Which orbitals need the T2′ condition

Example 1: ZnClF with its Zn–F bond stretched to 2.10 Å (singlet), in 6-31G

ZnClF, linear at the metal, with its Zn–F bond stretched from 1.76 to 2.10 Å. Its nuclei are fixed at these points, in Å:
Zn 0 0 −0.306
Cl 0 0 1.814
F 0 0 −2.406
We keep 26 electrons in 34 localized RHF/6-31G orbitals, and freeze 30 core electrons. Filled in Hartree–Fock: 1 = dxy(Zn), 2 = dx²−y²(Zn), 3 = dyz(Zn), 4 = dxz(Zn), 5 = dz²(Zn), 6 = σ(Zn–Cl), 7 = σ(Zn–F), 8 = sp(Cl), 9 = px(Cl), 10 = py(Cl), 11 = sp(F), 12 = px(F), 13 = py(F). Empty: 14 = px(Zn), 15 = py(Zn), 16 = σ*(Zn–Cl), 17 = σ*(Zn–F). Outer (empty, and beyond the valence shells): 18–26 = s, px, py, pz, dxy, dyz, dz², dxz, dx²−y² on Zn; 27–30 = s, px, py, pz on Cl; 31–34 = s, px, py, pz on F.

H is the Hamiltonian in these orbitals, defined by its integrals rounded to doubles, and E₀ is its lowest singlet energy, in this finite basis and not the continuum. Energies are in millihartree, measured from the Hartree–Fock energy, rounded to −2336.43757 hartree. Hartree–Fock means the solution that our iterations reach, which need not be the lowest. Bounds are proved, rounding errors included, and other numbers are only computed. The bounds are rounded outwards, and the windows between them come from the printed numbers, as do percentages. A solve can stop short of its optimum, usually by under 0.1 millihartree, so two solves of the same program can differ slightly.

A lower bound L comes from a semidefinite program that writes H − L as a sum of squares, plus terms that vanish at this electron number and spin. The P, Q and G conditions supply the squares O†O in which O is a sum of terms a_p a_q (P), of terms a†_p a†_q (Q), or of terms a†_p a_q and a constant (G). The T2′ condition supplies (C + u)†(C + u) + (C + v)(C + v)†, whose three-body parts cancel. Here C is a sum of cubic terms a†_p a_q a_r, and u and v are sums of single annihilators. We use the doublet part of T2′, in which C has spin ½ and is a sum of terms E_pq a_r, where E_pq = a†_p↑ a_q↑ + a†_p↓ a_q↓. The dual program minimizes the energy over one- and two-electron density matrices that give the vanishing terms a zero mean and no allowed square a negative one. No real state need have these relaxed density matrices. A square's mean is a quadratic form in its coefficients, so each condition says that this form's matrix has no negative eigenvalue. To write it, we normal-order the terms with respect to Hartree–Fock, and count distinct products of spin-orbital operators as orthonormal.

An upper bound comes from a trial state, for which we try two or more choices of orbitals and starting point, suggested by a rough solve with T2′, and keep the most promising. Apart from the bound, we compute the state's second-order perturbation correction, from a random sample of its terms if there are too many to sum.

A selected-CI trial state of about 1 million determinants in localized orbitals gives E₀ ≤ −365.1, and second-order perturbation theory would lower its energy by 3.0. P, Q and G give E₀ ≥ −430.9, so the window between the bounds is 65.8 wide.

The whole T2′ matrix has rows for 34³ = 39304 index triples pqr. It gives E₀ ≥ −370.7, a window of 5.6. To see which orbitals it needs, we now allow only the triples with at least two indices in a set A, and let u and v range over all orbitals. Each round tries adding each group of orbitals to A, and keeps the change that gains most. We stop once we have 94% of the whole matrix's gain or 70% of its triples, or when only one group is left. A group's change in occupation is the sum of |occupation − Hartree–Fock occupation| over its orbitals.
group | orbitals | change in occupation in the trial state | in the relaxed density matrices of P, Q and G
filled(Zn) | 1–5 | 0.051 | 0.075
σ(Zn–Cl) | 6, 16 | 0.053 | 0.107
σ(Zn–F) | 7, 17 | 0.072 | 0.119
filled(Cl) | 8–10 | 0.045 | 0.081
filled(F) | 11–13 | 0.063 | 0.112
empty(Zn) | 14, 15 | 0.029 | 0.066
outer(Zn) | 18–26 | 0.054 | 0.075
outer(Cl) | 27–30 | 0.030 | 0.041
outer(F) | 31–34 | 0.049 | 0.058

Before trying a change, we find the lowest and the fifth-lowest eigenvalue of the enlarged T2′ matrix at the present relaxed density matrices, in thousandths. A negative eigenvalue is a violation, and any above −0.05 is shown as 0. We also find the excess pair energy: how much lower the relaxed density matrices put the mean of H's double excitations ij → ab, from occupied to empty orbitals, than the trial state does. It counts the excitations whose four indices would contain an allowed triple for the first time. We leave it out where it is negligible for every change, and altogether if the relaxed one-electron density matrix, with either none or all of the triples, is far from the trial state's.

We start with σ(Zn–F), where the trial state changes the occupations most. That allows 2³ + 3·2²·32 = 392 triples and gives E₀ ≥ −430.9, a window of 65.8.

Round 1, with A = {7, 17}.
change | new triples | lowest eigenvalue | fifth | excess pair energy
filled(Zn) | 3920 | −3.8 | −1.6 | 22.1
σ(Zn–Cl) | 1112 | −2.0 | −0.8 | 8.7
filled(Cl) | 1908 | −2.9 | −1.3 | 10.2
filled(F) | 1908 | −3.7 | −3.0 | 15.8
empty(Zn) | 1112 | −1.7 | −0.3 | 5.7
outer(Zn) | 9288 | −3.0 | −2.2 | 21.4
outer(Cl) | 2848 | −2.1 | −0.6 | 6.0
outer(F) | 2848 | −4.6 | −2.2 | 11.4
Gains (here and below, from the unrounded bounds), largest first: filled(F) 10.7, filled(Zn) 8.5, outer(F) 5.3, outer(Zn) 3.8, filled(Cl) 1.1, outer(Cl) 0.56, σ(Zn–Cl) 0.16, empty(Zn) 0.07.
We add filled(F), which allows 5³ + 3·5²·29 = 2300 triples and gives E₀ ≥ −420.3, a window of 55.2.

Round 2, with A = {7, 11–13, 17}.
change | new triples | lowest eigenvalue | fifth | excess pair energy
filled(Zn) | 5900 | −9.4 | −4.3 | 22.4
σ(Zn–Cl) | 2012 | −6.8 | −4.0 | 8.4
filled(Cl) | 3204 | −9.7 | −3.9 | 10.5
empty(Zn) | 2012 | −5.4 | −2.3 | 4.3
outer(Zn) | 12204 | −7.1 | −4.2 | 21.1
outer(Cl) | 4504 | −3.3 | −1.3 | 6.0
outer(F) | 4504 | −4.5 | −2.6 | 0.7
Gains, largest first: filled(Zn) 12.7, outer(Zn) 7.3, outer(F) 5.5, filled(Cl) 2.8, empty(Zn) 2.1, σ(Zn–Cl) 2.0, outer(Cl) 1.3.
We add filled(Zn), which allows 10³ + 3·10²·24 = 8200 triples and gives E₀ ≥ −407.6, a window of 42.5.

Round 3, with A = {1–5, 7, 11–13, 17}.
change | new triples | lowest eigenvalue | fifth | excess pair energy
σ(Zn–Cl) | 3032 | −6.2 | −3.9 | 9.4
filled(Cl) | 4644 | −6.9 | −4.4 | 11.6
empty(Zn) | 3032 | −4.5 | −1.9 | 3.7
outer(Zn) | 14904 | −4.6 | −3.6 | 5.6
outer(Cl) | 6304 | −3.4 | −2.0 | 6.2
outer(F) | 6304 | −4.3 | −2.3 | 0.5
Gains, largest first: outer(Zn) 9.9, σ(Zn–Cl) 7.5, filled(Cl) 7.2, outer(F) 6.8, empty(Zn) 3.9, outer(Cl) 2.9.
We add outer(Zn), which allows 19³ + 3·19²·15 = 23104 triples and gives E₀ ≥ −397.7, a window of 32.6.

Round 4, with A = {1–5, 7, 11–13, 17–26}.
change | new triples | lowest eigenvalue | fifth | excess pair energy
σ(Zn–Cl) | 3356 | −5.2 | −4.3 | 6.9
filled(Cl) | 4968 | −6.1 | −4.1 | 10.4
empty(Zn) | 3356 | −4.2 | −1.5 | 3.4
outer(Cl) | 6520 | −4.1 | −1.9 | 6.9
outer(F) | 6520 | −3.6 | −1.9 | 0.4
Gains, largest first: filled(Cl) 7.6, σ(Zn–Cl) 7.4, outer(F) 6.3, empty(Zn) 4.6, outer(Cl) 4.1.
We add filled(Cl), which allows 22³ + 3·22²·12 = 28072 triples and gives E₀ ≥ −390.1, a window of 25.0.

So 71% of the triples gain 40.8 of the possible 60.2, or 68%.

Example 2: alane with its Al–H2, Al–H3 and Al–H4 bonds stretched to 2.60 Å, in cc-pVDZ

The definitions and methods carry over from above, with every symbol now referring to this example.

Alane (AlH₃, SMILES [AlH3]), with its Al–H2, Al–H3 and Al–H4 bonds stretched from 1.55 to 2.60 Å. Its nuclei are fixed at these points, in Å:
Al 0 0 0
H2 0 0 2.6
H3 2.252 0 −1.3
H4 −2.252 0 −1.3
We keep 6 electrons in 28 localized RHF/cc-pVDZ orbitals, and freeze 10 core electrons. Filled in Hartree–Fock: 1 = σ(Al–H2), 2 = σ(Al–H3), 3 = σ(Al–H4). Empty: 4 = py(Al), 5 = σ*(Al–H2), 6 = s(Al) − s(H2) − s(H3) − s(H4), 7 = σ*(Al–H3). Outer (empty, and beyond the valence shells): 8–16 = s, px, py, pz, dxy, dyz, dz², dxz, dx²−y² on Al; 17–20 = s, px, py, pz on H2; 21–24 = s, px, py, pz on H3; 25–28 = s, px, py, pz on H4.

Energies are in millihartree, measured from the Hartree–Fock energy, rounded to −243.34111 hartree.

A selected-CI trial state of about 1 million determinants in natural orbitals gives E₀ ≤ −169.7, and second-order perturbation theory would lower its energy by less than 0.01. P, Q and G give E₀ ≥ −186.4, so the window between the bounds is 16.7 wide.

The whole T2′ matrix has rows for 28³ = 21952 index triples pqr. It gives E₀ ≥ −171.4, a window of 1.7. To see which orbitals it needs, we now allow only the triples with at least two indices in a set A, and let u and v range over all orbitals. Each round tries adding each group of orbitals to A, and also loosening the rule so that a triple needs one index fewer in A, and keeps the change that gains most per new triple. Where two tries are the same up to symmetry, we may solve just one.
group | orbitals | change in occupation in the trial state | in the relaxed density matrices of P, Q and G
σ(Al–H2) | 1, 5 | 0.350 | 0.382
σ(Al–H3) | 2, 7 | 0.350 | 0.382
σ(Al–H4) | 3 | 0.244 | 0.265
py(Al) | 4 | 0.027 | 0.045
mixed(6) | 6 | 0.439 | 0.454
outer s(Al) | 8 | 0.004 | 0.004
outer p(Al) | 9–11 | 0.009 | 0.009
outer d(Al) | 12–16 | 0.025 | 0.032
outer s(H2) | 17 | 0.003 | 0.004
outer p(H2) | 18–20 | 0.002 | 0.002
outer s(H3) | 21 | 0.003 | 0.004
outer p(H3) | 22–24 | 0.002 | 0.002
outer s(H4) | 25 | 0.003 | 0.004
outer p(H4) | 26–28 | 0.002 | 0.002

Round 1, with A empty.
change | new triples | lowest eigenvalue | fifth | excess pair energy
σ(Al–H2) | 320 | −3.0 | 0 | 6.1
σ(Al–H3) | 320 | −3.0 | 0 | 6.1
σ(Al–H4) | 82 | 0 | 0 | 3.6
py(Al) | 82 | 0 | 0 | 1.0
mixed(6) | 82 | 0 | 0 | 2.7
outer s(Al) | 82 | 0 | 0 | 0.1
outer p(Al) | 702 | 0 | 0 | 0.2
outer d(Al) | 1850 | −0.4 | −0.1 | 1.7
outer s(H2) | 82 | 0 | 0 | 0.1
outer p(H2) | 702 | 0 | 0 | 0.1
outer s(H3) | 82 | 0 | 0 | 0.1
outer p(H3) | 702 | 0 | 0 | 0.1
outer s(H4) | 82 | 0 | 0 | 0.1
outer p(H4) | 702 | 0 | 0 | 0.1
Gains (here and below, from the unrounded bounds), largest first: σ(Al–H2) 0.04, σ(Al–H3) 0.04, outer d(Al) 0.01, σ(Al–H4) 0.00, py(Al) 0.00, mixed(6) 0.00, outer s(Al) 0.00, outer p(Al) 0.00, outer s(H2) 0.00, outer p(H2) 0.00, outer s(H3) 0.00, outer p(H3) 0.00, outer s(H4) 0.00, outer p(H4) 0.00.
We add σ(Al–H2), which allows 2³ + 3·2²·26 = 320 triples and gives E₀ ≥ −186.3, a window of 16.6.

Round 2, with A = {1, 5}.
change | new triples | lowest eigenvalue | fifth | excess pair energy
σ(Al–H3) | 896 | −26.2 | −18.7 | 4.4
σ(Al–H4) | 382 | −19.7 | −8.1 | 4.0
py(Al) | 382 | −4.6 | −0.5 | 0.9
mixed(6) | 382 | −12.9 | −7.8 | 2.7
outer s(Al) | 382 | −0.5 | 0 | 0.1
outer p(Al) | 1530 | −1.0 | 0 | −0.1
outer d(Al) | 3110 | −3.0 | −0.9 | 1.9
outer s(H2) | 382 | −0.3 | 0 | 0.0
outer p(H2) | 1530 | −0.2 | 0 | 0.0
outer s(H3) | 382 | −0.5 | 0 | 0.1
outer p(H3) | 1530 | −0.2 | 0 | 0.1
outer s(H4) | 382 | −0.5 | 0 | 0.1
outer p(H4) | 1530 | −0.2 | 0 | 0.1
looser rule | 4056 | −28.4 | −18.9 | 2.3
Gains, largest first: looser rule 4.6, σ(Al–H3) 2.8, σ(Al–H4) 1.2, mixed(6) 0.91, outer d(Al) 0.41, py(Al) 0.16, outer p(Al) 0.04, outer s(Al) 0.02, outer s(H3) 0.02, outer s(H4) 0.02, outer s(H2) 0.01, outer p(H2) 0.01, outer p(H3) 0.01, outer p(H4) 0.01.
We add σ(Al–H4), which allows 3³ + 3·3²·25 = 702 triples and gives E₀ ≥ −185.1, a window of 15.4.

Round 3, with A = {1, 3, 5}.
change | new triples | lowest eigenvalue | fifth | excess pair energy
σ(Al–H3) | 1148 | −32.8 | −16.9 | 4.8
py(Al) | 514 | −6.2 | −1.4 | 0.6
mixed(6) | 514 | −20.9 | −11.9 | 1.7
outer s(Al) | 514 | −0.7 | −0.3 | 0.1
outer p(Al) | 1890 | −1.3 | −0.7 | 0.1
outer d(Al) | 3650 | −5.5 | −2.8 | 1.3
outer s(H2) | 514 | −0.7 | −0.2 | 0.0
outer p(H2) | 1890 | −0.4 | −0.1 | 0.0
outer s(H3) | 514 | −0.8 | −0.3 | 0.1
outer p(H3) | 1890 | −0.3 | −0.1 | 0.1
outer s(H4) | 514 | −0.5 | −0.2 | 0.0
outer p(H4) | 1890 | −0.4 | −0.2 | 0.0
looser rule | 5625 | −33.4 | −17.1 | 2.1
Gains, largest first: looser rule 7.7, σ(Al–H3) 5.5, mixed(6) 2.5, outer d(Al) 1.7, py(Al) 0.58, outer p(Al) 0.35, outer s(H3) 0.15, outer s(Al) 0.13, outer p(H2) 0.11, outer s(H2) 0.09, outer s(H4) 0.07, outer p(H4) 0.06, outer p(H3) 0.04.
We add mixed(6), which allows 4³ + 3·4²·24 = 1216 triples and gives E₀ ≥ −182.6, a window of 12.9.

Round 4, with A = {1, 3, 5, 6}.
change | new triples | lowest eigenvalue | fifth | excess pair energy
σ(Al–H3) | 1376 | −17.8 | −10.4 | 3.2
py(Al) | 634 | −7.2 | −2.4 | 0.7
outer s(Al) | 634 | −0.9 | −0.4 | 0.2
outer p(Al) | 2214 | −2.1 | −1.1 | 0.3
outer d(Al) | 4130 | −5.9 | −2.6 | 1.1
outer s(H2) | 634 | −0.6 | −0.3 | 0.0
outer p(H2) | 2214 | −0.7 | −0.3 | 0.0
outer s(H3) | 634 | −0.7 | −0.4 | −0.1
outer p(H3) | 2214 | −0.5 | −0.3 | 0.1
outer s(H4) | 634 | −0.6 | −0.3 | 0.0
outer p(H4) | 2214 | −0.6 | −0.3 | 0.0
looser rule | 6912 | −23.1 | −10.4 | 1.6
Gains, largest first: looser rule 7.8, σ(Al–H3) 6.1, outer d(Al) 2.8, py(Al) 1.3, outer p(Al) 0.95, outer s(H3) 0.31, outer p(H2) 0.30, outer s(Al) 0.28, outer p(H4) 0.26, outer s(H2) 0.22, outer s(H4) 0.20, outer p(H3) 0.16.
We add σ(Al–H3), which allows 6³ + 3·6²·22 = 2592 triples and gives E₀ ≥ −176.5, a window of 6.8.

Round 5, with A = {1–3, 5–7}.
change | new triples | lowest eigenvalue | fifth
py(Al) | 838 | −9.3 | −1.5
outer s(Al) | 838 | −0.6 | −0.3
outer p(Al) | 2754 | −1.9 | −0.6
outer d(Al) | 4910 | −4.0 | −1.2
outer s(H2) | 838 | −0.4 | −0.1
outer p(H2) | 2754 | −0.6 | −0.2
outer s(H3) | 838 | −0.4 | −0.1
outer p(H3) | 2754 | −0.6 | −0.2
outer s(H4) | 838 | −0.4 | −0.1
outer p(H4) | 2754 | −0.6 | −0.2
looser rule | 8712 | −12.9 | −2.1
Gains, largest first: looser rule 4.7, outer d(Al) 2.7, py(Al) 2.5, outer p(Al) 1.4, outer p(H2) 0.41, outer p(H3) 0.41, outer p(H4) 0.41, outer s(Al) 0.36, outer s(H2) 0.24, outer s(H3) 0.24, outer s(H4) 0.24.
We add py(Al), which allows 7³ + 3·7²·21 = 3430 triples and gives E₀ ≥ −174.1, a window of 4.4.

Round 6, with A = {1–7}.
change | new triples | lowest eigenvalue | fifth
outer s(Al) | 922 | −0.8 | −0.2
outer p(Al) | 2970 | −1.2 | −0.2
outer d(Al) | 5210 | −1.7 | −0.5
outer s(H2) | 922 | −0.4 | −0.1
outer p(H2) | 2970 | −0.6 | −0.1
outer s(H3) | 922 | −0.4 | −0.1
outer p(H3) | 2970 | −0.6 | −0.1
outer s(H4) | 922 | −0.4 | −0.1
outer p(H4) | 2970 | −0.6 | −0.1
looser rule | 9261 | −3.2 | −0.6
Gains, largest first: looser rule 2.4, outer d(Al) 1.4, outer p(Al) 0.85, outer s(Al) 0.42, outer p(H2) 0.36, outer p(H3) 0.36, outer p(H4) 0.36, outer s(H2) 0.23, outer s(H3) 0.23, outer s(H4) 0.23.
We add outer s(Al), which allows 8³ + 3·8²·20 = 4352 triples and gives E₀ ≥ −173.6, a window of 3.9.

Round 7, with A = {1–8}.
change | new triples | lowest eigenvalue | fifth
outer p(Al) | 3150 | −0.7 | −0.2
outer d(Al) | 5450 | −1.6 | −0.4
outer s(H2) | 994 | −0.3 | −0.1
outer p(H2) | 3150 | −0.6 | −0.1
outer s(H3) | 994 | −0.3 | −0.1
outer p(H3) | 3150 | −0.6 | −0.1
outer s(H4) | 994 | −0.3 | −0.1
outer p(H4) | 3150 | −0.6 | −0.1
looser rule | 9600 | −2.4 | −0.6
Gains, largest first: looser rule 2.0, outer d(Al) 1.3, outer p(Al) 0.59, outer p(H2) 0.37, outer p(H3) 0.37, outer p(H4) 0.37, outer s(H3) 0.21, outer s(H4) 0.21, outer s(H2) 0.20.
We add outer d(Al), which allows 13³ + 3·13²·15 = 9802 triples and gives E₀ ≥ −172.4, a window of 2.7.

Round 8, with A = {1–8, 12–16}.
change | new triples | lowest eigenvalue | fifth
outer p(Al) | 3510 | −0.3 | −0.1
outer s(H2) | 1174 | −0.2 | 0
outer p(H2) | 3510 | −0.3 | 0
outer s(H3) | 1174 | −0.2 | 0
outer p(H3) | 3510 | −0.3 | 0
outer s(H4) | 1174 | −0.2 | 0
outer p(H4) | 3510 | −0.3 | 0
looser rule | 8775 | −0.8 | −0.2
Gains, largest first: looser rule 0.86, outer p(Al) 0.30, outer p(H2) 0.23, outer p(H3) 0.23, outer p(H4) 0.23, outer s(H2) 0.11, outer s(H3) 0.11, outer s(H4) 0.11.
We loosen the rule to at least one index in A, which allows 28³ − 15³ = 18577 triples and gives E₀ ≥ −171.5, a window of 1.8.

So 85% of the triples gain 14.9 of the possible 15.0, or 99%.